Ground-state conditions on ⟨X⟩ for the transverse-field Ising ferromagnet on the bond-decorated kagome lattice, h = 2

Spins 1/2 with Pauli matrices X, Y, Z sit on the infinite kagome lattice with an extra site on every bond. Its 2D cell has nine sites (A1 to A3, B1 to B6), and B2(0,−1) is B2 shifted by (0,−1) cells. Each cell's twelve bonds are equivalent, with J = −1: A1–B1, A1–B2, A1–B4, A1–B5, A2–B1, A2–B2(0,−1), A2–B3, A2–B6(−1,0), A3–B3, A3–B4, A3–B5(1,−1), A3–B6.
H = Σ J ZᵢZⱼ − h Σ Xᵢ counts each bond once, with h = 2. Bound x(B), the mean of ⟨X⟩ over the B sites, from both sides, for every periodic state that has the least energy per site, e.

Bounds and ranges are rounded outwards (lower ends down, upper ends up). Widths and percentages come from the printed numbers.

Let z be the mean of ⟨ZZ⟩ over the bonds and x(A), x(B) those of ⟨X⟩ over each letter's sites. Then e = −(4/3)z − (2/3)x(A) − (4/3)x(B). A ground state is stationary, ⟨[H, O]⟩ = 0 for any local O. It is also stable, ⟨P†[H, P]⟩ ≥ 0, as no local operator P can lower its energy (Bratteli–Kishimoto–Robinson). Both conditions are linear in the state, so they survive averaging over symmetries.

Call B1 site 0 and its neighbours A1, A2 sites 1 to 2. Then
  [H, Z₀]/2i = 2Y₀
  [H, Y₀]/2i = −2Z₀ + X₀Z₁ + X₀Z₂
For P = aZ₀ + ibY₀, stability reads a²(2x(B)) + 2ab(2) + b²(2x(B) + 2z) ≥ 0 for all real a and b. So x(B) > 0 and, since |⟨ZZ⟩| ≤ 1, the determinant gives 2x(B)² + 2x(B) ≥ 2. That alone proves x(B) ≥ 0.618.
Stationarity of Y₀Z₁, with equivalent strings merged, is
  x(B) + 2⟨Y₀Y₁⟩ − 2z + ⟨X₀Z₁Z₂⟩ = 0.

Any state bounds e from above. These repeat a unit along the given cell vectors, perhaps with commuting or disjoint gates on top, so that interval arithmetic can evaluate them on the infinite lattice.
optimized unit | repeated by | e ≤
nine unentangled spins | (1,0) (0,1) | −2.1081
nine spins with 12 commuting gates exp(−iθSᶻSᶻ), one a bond, in local axes | (1,0) (0,1) | −2.1602
one 16-site and one 11-site cluster | (1,0) (1,−3) | −2.1491
one 16-site and one 11-site cluster joined by six 4-site and one 3-site gate | (1,1) (1,−2) | −2.1719

The matrix ⟨P†Q⟩ over any list of operators is positive semidefinite in every state. A ground state averaged over symmetries keeps its energy, so entries can be equated under translations and 12 point operations, and many vanish or coincide by spin symmetries and time reversal. Optimizing over the remaining entries, or moments, is a semidefinite program, whose dual certificate is verified in interval arithmetic. Lists are centred on A1 and B1, with 1 included, and reach is the sum of an operator's sites' distances from the centre, in bonds. This positivity uses X, Y, Z to reach 3 (57+42); H's own bond strings to reach 5 (20+14); other Pauli strings on bonds to reach 3 (64+64); products of spins two steps apart to reach 2 (90+63). Stability uses X, Y, Z to reach 3 (57+42); bond strings to reach 1 (36+18). The equations come from those short products O of two listed operators whose commutator needs no new moment. Each row minimizes and maximizes x(B), and also e where no trial energy is assumed.
row | constraints | moments | equations | x(B) | width, of the possible 2 | e | seconds for x(B)
1 | positivity, and e at most the unentangled state's | 1233 | 0 | 0.642 to 0.990 | 17% | ≥ −2.1868 | 3
2 | positivity, and e at most the best trial state's | 1233 | 0 | 0.792 to 0.951 | 8.0% | ≥ −2.1868 | 3
3 | positivity and stationarity, with no trial state | 1233 | 82 | −0.929 to 0.929 | 93% | −2.1864 to 2.1864 | 3
4 | row 3, and stability for P on one site | 1233 | 82 | 0.777 to 0.929 | 7.6% | −2.1864 to −2.0205 | 4
5 | row 3, and stability for sums of one-site operators | 1290 | 108 | 0.812 to 0.928 | 5.8% | −2.1852 to −2.1097 | 5
6 | row 5, with bond strings in those sums | 1416 | 164 | 0.869 to 0.926 | 2.9% | −2.1851 to −2.1693 | 6
7 | row 6 without stationarity | 1416 | 0 | 0.859 to 0.931 | 3.6% | −2.1867 to −2.1662 | 6
8 | row 6, and e at most the best trial state's | 1416 | 164 | 0.869 to 0.926 | 2.9% | ≥ −2.1851 | 5
9 | row 8 with longer lists | 3123 | 347 | 0.877 to 0.924 | 2.4% | ≥ −2.1823 | 57

Row 9 takes X, Y, Z to reach 4 (81+78); H's own bond strings to reach 7 (28+28); three-spin products to reach 2 (162+27) for positivity and X, Y, Z to reach 4 (81+78) for stability. The trial energy alone (row 2) leaves a window of 0.159, stability and stationarity alone (row 6) leave 0.057, and together (row 8) they leave 0.057. With no wavefunction at all, the conditions prove e ≤ −2.1693, which beats the unentangled state but not the best one.

The rows' certificates aren't printed. Row 9 gives the best lower bound on e, and a trial state the best upper one. So −2.1823 ≤ e ≤ −2.1719, which is 0.0638 to 0.0742 below the unentangled state's −2.1081. Quantum Monte Carlo on 900 sites at temperature 1/10 gives an uncertified −2.1797 ± 0.0006.
The result is 0.877 ≤ x(B) ≤ 0.924, from row 9. The unentangled state has 0.791, which is ruled out, and the best trial state has 0.911. Row 8 also bounds other symmetry-averaged means:
mean | proved range
z | 0.271 to 0.377
x(A) | 0.774 to 0.867
ZZ on A1–A2 (2 steps apart) | 0.100 to 0.328
ZZ on A1–B3 (3 steps apart) | 0.069 to 0.251
ZZ on A1–B6 (3 steps apart) | 0.008 to 0.252
ZZ on A1–A2(1,0) (4 steps apart) | −0.091 to 0.339

At other fields, row 6 needs no trial state to give:
h | x(B) | e | width of e's range, relative to its lower end
0.5 | 0.245 to 0.687 | −1.3853 to −0.8597 | 38%
1 | 0.470 to 0.789 | −1.5409 to −1.2772 | 17%
1.5 | 0.678 to 0.872 | −1.8056 to −1.7147 | 5.0%
2.5 | 0.949 to 0.955 | −2.6392 to −2.6371 | 0.080%
3 | 0.968 to 0.970 | −3.1140 to −3.1135 | 0.016%
4 | 0.983 to 0.984 | −4.0845 to −4.0843 | 0.0049%